An electron and a positron around a nucleus of mass 4: for which nuclear charges is there provably no bound state?

Particle 1, of charge 1 and mass 1, and an electron, particle 2, move around a nucleus of mass 4, particle 3, whose charge Z > 0 need not be whole. Masses are in units of the electron's. The distances of 1 and 2 from the nucleus are a and b, and from each other u. ∇ acts on the coordinates of all three, each scaled by the square root of its mass, and the centre of mass is at rest. E is the bottom of the spectrum. In units of 1/Z bohr and Z² hartree, with λ = 1/Z,
  H = −∇²/2 + V, with V = 1/a − 1/b − λ/u.
With electron 2 in its lowest orbital and particle 1 far away, the energy is E₀ = −2/5, so E ≤ E₀. The electron can also leave with particle 1, with energy −λ²/4, which is below E₀ once λ > 1.265 (rounded up). The task is to prove that E = E₀, so that nothing lies below this threshold, for as large a λ as possible, and without a basis set. For λ just above 1 the far particle feels a net Coulomb attraction, which always binds it, so no proof can pass λ = 1. Variational calculations at six values of λ < 1 find no bound state (computed).

The configurations are |a − b| ≤ u ≤ a + b. The cosines of the triangle's angles at 1, 2 and 3 are c₁ = (a² + u² − b²)/(2au), c₂ = (b² + u² − a²)/(2bu) and c = (a² + b² − u²)/(2ab). It is enough to use functions of a, b and u. With Δ = ∇²,
  |∇a|² = 5/4, |∇b|² = 5/4, |∇u|² = 2, ∇a·∇b = c/4, ∇a·∇u = c₁, ∇b·∇u = c₂, Δa = 5/(2a), Δb = 5/(2b), Δu = 4/u.

The local energy of φ = exp(−S₀ − S) is
  W = Hφ/φ = V + Δ(S₀ + S)/2 − |∇(S₀ + S)|²/2.
For any state ψ, integration by parts gives ⟨ψ|H − W|ψ⟩ = ∫|∇ψ − ψ∇φ/φ|²/2 ≥ 0, so E ≥ inf W (Barta's inequality), and φ need not be normalizable. Here S must be finite inside the region. It may have cusps, but no kink across a surface, which would add a delta function to W. There is nothing to spare far away, so as a → ∞, φ must decay in b exactly as the orbital does, as exp(−4b/5). So fix S₀ = 4b/5, and allow only terms in S that do not disturb it. Write
  u(W − E₀) = M − λ,
where M does not depend on λ. Then E = E₀ whenever λ ≤ inf M. M is concave in the coefficients of S, so optimizing them is a convex problem with one constraint for each configuration, and only a few constraints are active. Adding a multiple of f to S changes M at the rate u(Δf/2 − ∇(S₀ + S)·∇f). It can raise the best bound by at most its coefficient times the sum of these rates, weighted by the active constraints' Lagrange multipliers. Limits are for ε → 0⁺. Where M diverges, the constraint is that its leading coefficient is not negative, and the rates are those of that coefficient. The rates use the printed coefficients. Multipliers and optimized values are only computed. The multipliers add up to 1, apart from those where M diverges, and negligible ones are left out. “Proved” means that M ≥ the bound, with its denominators cleared, was verified rigorously for all configurations by Bernstein subdivision. Proved bounds on M are rounded down, and the final limit on Z is rounded to the safe side.

Start with S = α ln(2 + a) + β ln(2 + u), for which
  M = u/a + 5αu/(4a(2 + a)) − αuc/(5(2 + a)) − αβuc₁/((2 + a)(2 + u)) − 5(α² + α)u/(8(2 + a)²) + 2β/(2 + u) − 4βuc₂/(5(2 + u)) − (β² + β)u/(2 + u)².
With β = 0 and α = 0.7, M ≥ 0 is proved, which covers no λ yet.
At the optimum, the active constraints are:
  (1) a = 1/ε, b = 1/ε + 2, u = 2 (both far away, in line on the same side of 3): M → −β²/8 − β/40, multiplier 0.98
  (2) a = 2 + ε, b = 2, u = ε (particles 1 and 2 together): M → β, multiplier 0.02
Constraint (1) lies on a = 1/ε, b = 1/ε + ℓ, u = ℓ for some ℓ, where
  M → 2β/(2 + ℓ) − 4βℓ/(5(2 + ℓ)) − (β² + β)ℓ/(2 + ℓ)².

Each new term comes from a scan of simple ones, whose constants, like that in the starting S, are sized from a computed bound state of a related system. Every candidate in turn is added, with all the coefficients roughly optimized, and one is picked by how much it narrows the gap to λ = 1, with a penalty for a long Δf. The other candidates shown are sampled afterwards, favouring those that gain, but leaving out any that beat it or nearly tie. Pairs of the candidates shown are tried too, though some may be skipped. A pair is kept only if it looks clearly better than those tried that include the term picked and have no tiny coefficient. The search also tries dropping a term that it added earlier, or changing any constant in it. These tries are reported only when they are adopted.

Round 1. About 90 candidates are tried for a term γf, including these:
  f = (a − b)²/((2 + a + b)(2 + u)). It makes εM → −25γ/32 at a = 2 + ε, b = ε, u = 2, so γ ≤ 0.
  f = b²/(10 + a + b + u), Δf = 15/(2(10 + a + b + u)) − 5b²/(2a(10 + a + b + u)²) − 4b²/(u(10 + a + b + u)²) − b(15 + 2c + 8c₂)/(2(10 + a + b + u)²) + b²(9 + c + 4c₁ + 4c₂)/(10 + a + b + u)³. It makes εM → −4γ/5 − 7γ²/32 at a = 1/ε, b = 1/ε, u = 2/ε, so γ ≤ 0.
  f = abu/(5 + a + b)³. It makes εM → 10γ/343 at a = 2 + ε, b = ε, u = 2, so γ ≥ 0.
  f = b²/(5 + a + b), Δf = 15/(2(5 + a + b)) − 5b²/(2a(5 + a + b)²) − b(15 + 2c)/(2(5 + a + b)²) + b²(5 + c)/(5 + a + b)³. It makes εM → −8γ/5 − 7γ²/8 at a = 1/ε, b = 1/ε, u = 2/ε, so γ ≤ 0.
  f = b²/(2 + a + u), Δf = 15/(2(2 + a + u)) − 5b²/(2a(2 + a + u)²) − 4b²/(u(2 + a + u)²) − b(c + 4c₂)/(2 + a + u)² + b²(13 + 8c₁)/(2(2 + a + u)³). It makes εM → −6γ/5 − 55γ²/108 at a = 1/ε, b = 1/ε, u = 2/ε, so γ ≤ 0.
  f = b³/(2 + a + b)², Δf = 15b/(2 + a + b)² − 5b³/(a(2 + a + b)³) − b²(20 + 3c)/(2 + a + b)³ + 3b³(5 + c)/(2 + a + b)⁴. It makes εM → −11γ/10 − 29γ²/64 at a = 1/ε, b = 1/ε, u = 2/ε, so γ ≤ 0.
  f = 1/(1 + u), Δf = 4/(1 + u)³ − 4/(u(1 + u)²).
The rates are left out, because not all their weighted sums are reliable.
With all the coefficients optimized again:
  f | best γ | bound
  (a − b)²/((2 + a + b)(2 + u)) | no gain (meaning under about 1% of what is left to gain)
  b²/(10 + a + b + u) | −0.31 | 0.42
  abu/(5 + a + b)³ | no gain
  b²/(5 + a + b) | −0.20 | 0.25
  b²/(2 + a + u) | −0.15 | 0.58
  b³/(2 + a + b)² | −0.23 | 0.19
  1/(1 + u) | no gain
Keep b²/(2 + a + u), so that S = α ln(2 + a) + β ln(2 + u) + γb²/(2 + a + u).
With γ = −0.16, β = 0.57 and α = 2, M ≥ 0.56 is proved, which covers λ ≤ 0.56.
At the optimum, the active constraints are:
  (1) a = 15, b = ε, u = 15 + ε (particle 2 at 3, in line on opposite sides of 3): M → −75α²/2312 − 15αβ/289 − 15β²/289 + 503α/2312 − 185β/289 + 225γ/128 + 1, multiplier 0.37
  (2) a = 5.32, b = 5.09, u = 1.15 (12° apart as seen from 3): multiplier 0.36
  (3) a = ε, b = ε + ε², u = ε² (both at 3, in line on the same side of 3): M → β, multiplier 0.17
  (4) a = 1/ε, b = 1/ε + 1.7, u = 1.7 (both far away, in line on the same side of 3): multiplier 0.1
Constraint (1) lies on a = ℓ, b = ε, u = ε + ℓ for some ℓ, where
  M → 1 + 15γℓ/(4(2 + 2ℓ)) + (5α + 8β)/(4(2 + ℓ)) + (α − 4β)ℓ/(5(2 + ℓ)) − (3α² + 5α + 8β)ℓ/(8(2 + ℓ)²) − ℓ(0.5α/(2 + ℓ) + β/(2 + ℓ))².

Round 2. About 90 candidates are tried for a term δf, including these:
  f = 1/(3 + a), Δf = 5/(2(3 + a)³) − 5/(2a(3 + a)²).
  f = u²/(2 + a + b)², Δf = 12/(2 + a + b)² − 5u²/(a(2 + a + b)³) − 5u²/(b(2 + a + b)³) − 8u(c₁ + c₂)/(2 + a + b)³ + 3u²(5 + c)/(2 + a + b)⁴. It makes εM → −5δ/16 at a = 2 + ε, b = ε, u = 2, so δ ≤ 0.
  f = a²b²/(a + b)³, Δf = 15a²/(2(a + b)³) + 15b²/(2(a + b)³) + 2abc/(a + b)³ − 3a²b(15 + 2c)/(2(a + b)⁴) − 3ab²(15 + 2c)/(2(a + b)⁴) + 6a²b²(5 + c)/(a + b)⁵.
  f = u²/(20 + a + b)², Δf = 12/(20 + a + b)² − 5u²/(a(20 + a + b)³) − 5u²/(b(20 + a + b)³) − 8u(c₁ + c₂)/(20 + a + b)³ + 3u²(5 + c)/(20 + a + b)⁴. It makes εM → −5δ/2662 at a = 2 + ε, b = ε, u = 2, so δ ≤ 0.
  f = ab(a² + b² − u²)/(a + b)³, Δf = (9a⁶ − 21a⁵b + a⁴b² − 8a⁴u² − 34a³b³ + 17a³bu² + a²b⁴ + 14a²b²u² − a²u⁴ − 21ab⁵ + 17ab³u² + 4abu⁴ + 9b⁶ − 8b⁴u² − b²u⁴)/(2ab(a + b)⁵).
  f = ln(5 + u), Δf = 4/(u(5 + u)) − 2/(5 + u)².
With all the coefficients optimized again:
  f | rates at (1), (2), (3), (4) | weighted sum | best δ | bound
  1/(3 + a) | −0.0015, 0.0091, 0, 0 | 0.0027 | 14 | 0.59
  u²/(2 + a + b)² | −∞, 0.037, 0, 0 | −∞ | −0.30 | 0.79
  a²b²/(a + b)³ | 3.8, −0.099, 0, −0.10 | 1.4 | 0.14 | 0.69
  u²/(20 + a + b)² | −∞, 0.0060, 0, 0 | −∞ | −0.23 | 0.64
  ab(a² + b² − u²)/(a + b)³ | −5, −0.27, 0, −0.20 | −2.0 | −0.043 | 0.65
  ln(5 + u) | −0.68, 0.20, 0.4, 0.020 | −0.11 | −0.86 | 0.63
Keep u²/(2 + a + b)², so that S = α ln(2 + a) + β ln(2 + u) + γb²/(2 + a + u) + δu²/(2 + a + b)².
With δ = −0.3, γ = −0.25, β = 0.85 and α = 0.4, M ≥ 0.78 is proved, which covers λ ≤ 0.78.
At the optimum, the active constraints are:
  (1) a = 26.79, b = 1.48, u = 27.09 (100° apart as seen from 3): multiplier 0.55
  (2) a = 4.21, b = 4.05, u = 1.14 (16° apart as seen from 3): multiplier 0.43
  (3) a = 1/ε, b = 1.7, u = 1/ε + 1.7 (particle 1 far away, in line on opposite sides of 3): M → α/5 − 4β/5 + 7γ/40 − 25δ/17 + 1, multiplier 0.02

Round 3. About 90 candidates are tried for a term ηf, including these:
  f = b²u/(2 + a + b)², Δf = 4b²/(u(2 + a + b)²) + 15u/(2(2 + a + b)²) + 4bc₂/(2 + a + b)² − 5b²u/(a(2 + a + b)³) − 4b²(c₁ + c₂)/(2 + a + b)³ − bu(15 + 2c)/(2 + a + b)³ + 3b²u(5 + c)/(2 + a + b)⁴.
  f = abu/(2 + a + b)³.
  f = b³/(20 + a + b)², Δf = 15b/(20 + a + b)² − 5b³/(a(20 + a + b)³) − b²(20 + 3c)/(20 + a + b)³ + 3b³(5 + c)/(20 + a + b)⁴.
  f = b²/(5 + a + u), Δf = 15/(2(5 + a + u)) − 5b²/(2a(5 + a + u)²) − 4b²/(u(5 + a + u)²) − b(c + 4c₂)/(5 + a + u)² + b²(13 + 8c₁)/(2(5 + a + u)³).
  f = b²/(a + b + u), Δf = 15/(2(a + b + u)) − 5b²/(2a(a + b + u)²) − 4b²/(u(a + b + u)²) − b(15 + 2c + 8c₂)/(2(a + b + u)²) + b²(9 + c + 4c₁ + 4c₂)/(a + b + u)³.
  f = b³/(5 + a + b)², Δf = 15b/(5 + a + b)² − 5b³/(a(5 + a + b)³) − b²(20 + 3c)/(5 + a + b)³ + 3b³(5 + c)/(5 + a + b)⁴.
With all the coefficients optimized again:
  f | rates at (1), (2), (3) | weighted sum | best η | bound
  b²u/(2 + a + b)² | 0.47, 0.16, 0.35 | 0.33 | 0.072 | 0.801
  abu/(2 + a + b)³ | −0.18, 0.018, −0.26 | −0.096 | −0.74 | 0.821
  b³/(20 + a + b)² | 0.049, −0.0082, 0 | 0.023 | 0.21 | 0.791
  b²/(5 + a + u) | 0.36, −0.32, 0.18 | 0.064 | 0.27 | 0.796
  b²/(a + b + u) | 0.35, −0.37, 0.18 | 0.037 | no gain
  b³/(5 + a + b)² | 0.10, −0.042, 0 | 0.037 | 0.20 | 0.792
Keep abu/(2 + a + b)³, so that S = α ln(2 + a) + β ln(2 + u) + γb²/(2 + a + u) + δu²/(2 + a + b)² + ηabu/(2 + a + b)³.
With η = −0.7, δ = −0.5, γ = −0.253, β = 1.1 and α = −0.5, M ≥ 0.814 is proved, which covers λ ≤ 0.814.
At the optimum, the active constraints are:
  (1) a = 9.64, b = 1, u = 9.74 (93° apart as seen from 3): multiplier 0.52
  (2) a = 5.17, b = 5.57, u = 1.5 (15° apart as seen from 3): multiplier 0.44
  (3) a = 1/ε + 1, b = 1, u = 1/ε (particle 1 far away, in line on the same side of 3): M → −α/5 + 4β/5 + 7γ/8 + 3δ/2 + η/4 + 1, multiplier 0.04

Round 4. About 80 candidates are tried for a term ζf, including these:
  f = ln(30 + a + b + u), Δf = 5/(2a(30 + a + b + u)) + 5/(2b(30 + a + b + u)) + 4/(u(30 + a + b + u)) − (9 + c + 4c₁ + 4c₂)/(2(30 + a + b + u)²).
  f = b²u/(2 + a + b)².
  f = ab/(5 + a + b)², Δf = 5a/(2b(5 + a + b)²) + 5b/(2a(5 + a + b)²) + c/(2(5 + a + b)²) − a(10 + c)/(5 + a + b)³ − b(10 + c)/(5 + a + b)³ + 3ab(5 + c)/(5 + a + b)⁴.
  f = a²b²/(a + b)³.
With all the coefficients optimized again:
  f | rates at (1), (2), (3) | weighted sum | best ζ | bound
  ln(30 + a + b + u) | 0.057, −0.0041, 0.43 | 0.045 | 0.42 | 0.831
  b²u/(2 + a + b)² | 0.81, 0.079, 1.8 | 0.53 | 0.14 | 0.859
  ab/(5 + a + b)² | 0.026, −0.0079, 0.25 | 0.020 | 0.58 | 0.829
  a²b²/(a + b)³ | 0.78, −0.064, 1.8 | 0.45 | 0.11 | 0.842
Keep b²u/(2 + a + b)², so that S = α ln(2 + a) + β ln(2 + u) + γb²/(2 + a + u) + δu²/(2 + a + b)² + ηabu/(2 + a + b)³ + ζb²u/(2 + a + b)².
With ζ = 0.14, η = −0.8, δ = −0.4, γ = −0.29, β = 1.07 and α = −0.3, M ≥ 0.854 is proved, which covers λ ≤ 0.854.
At the optimum, the active constraints are:
  (1) a = 4.05, b = 4.08, u = 1.47 (21° apart as seen from 3): multiplier 0.868
  (2) a = 1/ε + 2.5, b = 1/ε, u = 2.5 (both far away, in line on the same side of 3): M → −10β²/81 + 25βγ/9 − 5βζ/18 − 265γ²/16 + 25γζ/8 − 5ζ²/32 + 62β/81 − 17γ/2 + ζ, multiplier 0.1
  (3) a = 1/ε, b = 2.4, u = 1/ε + 2.4 (particle 1 far away, in line on opposite sides of 3): M → α/5 − 4β/5 − 21γ/40 − 25δ/24 − 21ζ/20 − 23η/48 + 1, multiplier 0.03
  (4) a = 1/ε, b = 4, u = 1/ε + 4 (particle 1 far away, in line on opposite sides of 3): M → α/5 − 4β/5 − 17γ/8 − 5δ/8 − 17ζ/4 − 11η/16 + 1, multiplier 0.002
  (5) a = 2 + ε, b = ε, u = 2 (particle 2 at 3, in line on the same side of 3): εM → 5η/32 − 5δ/16, multiplier 0.04
Constraint (2) lies on a = 1/ε + ℓ, b = 1/ε, u = ℓ for some ℓ, where
  M → ζ/2 − 2γ − (15γ² + 104γ − 8ζ)ℓ/40 + 2β/(2 + ℓ) + 4βℓ/(5(2 + ℓ)) − βℓ/(2 + ℓ)² − ℓ(2.5γ − 0.25ζ − β/(2 + ℓ))².

Round 5. About 80 candidates are tried for a term κf, including these:
  f = a²b²/(2 + a + b)³, Δf = 15a²/(2(2 + a + b)³) + 15b²/(2(2 + a + b)³) + 2abc/(2 + a + b)³ − 3a²b(15 + 2c)/(2(2 + a + b)⁴) − 3ab²(15 + 2c)/(2(2 + a + b)⁴) + 6a²b²(5 + c)/(2 + a + b)⁵.
  f = ln(10 + u), Δf = 4/(u(10 + u)) − 2/(10 + u)².
  f = ln(1 + u), Δf = 4/(u(1 + u)) − 2/(1 + u)².
  f = b²u/(5 + a + b)², Δf = 4b²/(u(5 + a + b)²) + 15u/(2(5 + a + b)²) + 4bc₂/(5 + a + b)² − 5b²u/(a(5 + a + b)³) − 4b²(c₁ + c₂)/(5 + a + b)³ − bu(15 + 2c)/(5 + a + b)³ + 3b²u(5 + c)/(5 + a + b)⁴.
  f = b²/(3 + a + b + u), Δf = 15/(2(3 + a + b + u)) − 5b²/(2a(3 + a + b + u)²) − 4b²/(u(3 + a + b + u)²) − b(15 + 2c + 8c₂)/(2(3 + a + b + u)²) + b²(9 + c + 4c₁ + 4c₂)/(3 + a + b + u)³.
The rates are left out, because not all their weighted sums are reliable.
With all the coefficients optimized again:
  f | best κ | bound
  a²b²/(2 + a + b)³ | −0.12 | 0.865
  ln(10 + u) | 1.0 | 0.864
  ln(1 + u) | −0.39 | 0.877
  b²u/(5 + a + b)² | −0.32 | 0.864
  b²/(3 + a + b + u) | −0.13 | 0.871
Keep ln(1 + u), so that S = α ln(2 + a) + β ln(2 + u) + γb²/(2 + a + u) + δu²/(2 + a + b)² + ηabu/(2 + a + b)³ + ζb²u/(2 + a + b)² + κ ln(1 + u).
With κ = −0.4, ζ = 0.14, η = −1, δ = −0.5, γ = −0.28, β = 1.7 and α = −0.2, M ≥ 0.875 is proved, which covers λ ≤ 0.875.
At the optimum, the active constraints are:
  (1) a = 4.27, b = 4.34, u = 1.57 (21° apart as seen from 3): multiplier 0.6
  (2) a = 7.87, b = 1.6, u = 8.13 (94° apart as seen from 3): multiplier 0.29
  (3) a = 1/ε + 2.6, b = 1/ε, u = 2.6 (both far away, in line on the same side of 3): multiplier 0.06
  (4) a = 0.1, b = 0.1 + ε, u = ε (particles 1 and 2 together): M → β − 2γ/441 + ζ/242 + 5η/2662 + 2κ, multiplier 0.05
  (5) a = 2 + ε, b = ε, u = 2 (particle 2 at 3, in line on the same side of 3): εM → 5η/32 − 5δ/16, multiplier 0.22
  (6) a = 1/ε² + 1/ε, b = 1/ε, u = 1/ε² (both far away, in line on the same side of 3): εM → −γ − 2ζ, multiplier 0.011
Constraint (4) lies on a = ℓ, b = ε + ℓ, u = ε for some ℓ, where
  M → β + 2κ + 2ζℓ²/(2 + 2ℓ)² + 2ηℓ²/(2 + 2ℓ)³ − 2γℓ²/(2 + ℓ)².

Round 6. About 80 candidates are tried for a term νf, including these:
  f = ab/((20 + a + b)(a + b)).
  f = a²b²/(a + b)³.
  f = a³b³/(a + b)⁵, Δf = 15a³b/(a + b)⁵ + 15ab³/(a + b)⁵ + 9a²b²c/(2(a + b)⁵) − 5a³b²(20 + 3c)/(2(a + b)⁶) − 5a²b³(20 + 3c)/(2(a + b)⁶) + 15a³b³(5 + c)/(a + b)⁷.
  f = (a² + b² − u²)/(2 + a + b)², Δf = 3/(2 + a + b)² − 5(a² + b² − u²)/(a(2 + a + b)³) − 5(a² + b² − u²)/(b(2 + a + b)³) − 2a(5 + c)/(2 + a + b)³ − 2b(5 + c)/(2 + a + b)³ + 8u(c₁ + c₂)/(2 + a + b)³ + 3(5 + c)(a² + b² − u²)/(2 + a + b)⁴.
  f = u/(20 + a + b)², Δf = 4/(u(20 + a + b)²) − 4(c₁ + c₂)/(20 + a + b)³ − 5u/(a(20 + a + b)³) − 5u/(b(20 + a + b)³) + 3u(5 + c)/(20 + a + b)⁴.
  f = a²b²/(2 + a + b)³.
  f = 1/(3 + a).
With all the coefficients optimized again:
  f | rates at (1), (2), (3), (4), (5), (6) | weighted sum | best ν | bound
  ab/((20 + a + b)(a + b)) | −0.00783, −0.0740, 0, 0, 0.114, 0 | −0.0011 | no gain
  a²b²/(a + b)³ | −0.083, −0.20, −0.13, 0, 0, −2 | −0.14 | −0.071 | 0.883
  a³b³/(a + b)⁵ | −0.026, 0.030, −0.032, 0, 0, 0 | −0.0088 | no gain
  (a² + b² − u²)/(2 + a + b)² | −0.0462, 0.124, 0, 0, 0, 0 | 0.0082 | 0.32 | 0.879
  u/(20 + a + b)² | 0.00074, −0.00036, 0, 0.0049, −0.00094, 0 | 0.00038 | no gain
  a²b²/(2 + a + b)³ | −0.052, −0.079, −0.13, 0, 0, −2 | −0.084 | −0.088 | 0.882
  1/(3 + a) | 0.0034, 0.0028, 0, 0, 0, 0 | 0.0029 | 7.3 | 0.888
Keep 1/(3 + a), so that S = α ln(2 + a) + β ln(2 + u) + γb²/(2 + a + u) + δu²/(2 + a + b)² + ηabu/(2 + a + b)³ + ζb²u/(2 + a + b)² + κ ln(1 + u) + ν/(3 + a).
With ν = 7, κ = −0.3, ζ = 0.14, η = −0.8, δ = −0.42, γ = −0.28, β = 1.5 and α = 0.6, M ≥ 0.883 is proved, which covers λ ≤ 0.883.
The search went further, but those steps are left out, as each gained little or was not proved.

In all, S = 0.6 ln(2 + a) + 1.5 ln(2 + u) − 0.28b²/(2 + a + u) − 0.42u²/(2 + a + b)² − 0.8abu/(2 + a + b)³ + 0.14b²u/(2 + a + b)² − 0.3 ln(1 + u) + 7/(3 + a)
proves that no such state lies below the threshold if Z ≥ 1.14.